The saturation field of the spin-3/2 XX J₁–J₂ chain with single-ion anisotropy

Each site n ∈ ℤ has a spin Sₙ of length 3/2 (ħ = 1), and

H = H₀ − h Sᶻ_total, with H₀ = Σₙ [SˣₙSˣₙ₊₁ + SʸₙSʸₙ₊₁ + 0.5 (SˣₙSˣₙ₊₂ + SʸₙSʸₙ₊₂) + 2 (Sᶻₙ)²].

Bracket h_sat, the least h at which the polarized state is a ground state.

Upper bounds are rounded up, after adding a tiny safety margin.

The polarized state has ⟨H₀⟩ = 4.5 per site. A magnon (one spin lowered by a step) of momentum k costs h + T(k), with T(k) = −4 + 3 cos k + 1.5 cos 2k.

With u = cos k, h + T = h + 3u² + 3u − 5.5. This is h + 0.5 at k = 0 and h − 5.5 at k = π. Over all k, the largest root in h occurs at cos k = −1/2. Below it a magnon lowers the energy, so h_sat ≥ h₁ = 6.25, where h + T = 3(u + 0.5)².

For each spin let ν = s − Sᶻ and β = S⁺/√(2s). Then, summing the quadratic form over sites, H = const + β†(h + T)β + V, with

V = Σₙ (h + 2) νₙ(νₙ − 1)/3.

At h = 6.25, with |A|² = A†A, β†(h + T)β = Σₙ [(1/4) |S⁺ₙ + S⁺ₙ₊₁ + S⁺ₙ₊₂|²]. Every part is nonnegative at h₁, so h_sat = h₁ exactly.

For comparison, H is the sum of the translates of

K = (1/2) (Sˣ₁Sˣ₂ + Sʸ₁Sʸ₂ + Sˣ₂Sˣ₃ + Sʸ₂Sʸ₃ + Sˣ₁Sˣ₃ + Sʸ₁Sʸ₃) + (2/3) [(Sᶻ₁)² + (Sᶻ₂)² + (Sᶻ₃)²] − h[(1/3) (Sᶻ₁ + Sᶻ₂ + Sᶻ₃)],

whose polarized state lies below all its states with 1, 2, 3 and 4 magnons beyond h ≈ 6.25000, 5.594, 5.127 and 4.092 respectively (no larger number needs more than the highest of these), so h_sat ≤ 6.25001.

With coupling g on (Sᶻₙ)², the cluster S₁…S₄ confirms each h₁ as h_sat to 0.00001:

g | h₁ | reached at
0.5 | 3.25 | cos k = −1/2
1 | 4.25 | cos k = −1/2
3 | 8.25 | cos k = −1/2
4 | 10.25 | cos k = −1/2
6 | 14.25 | cos k = −1/2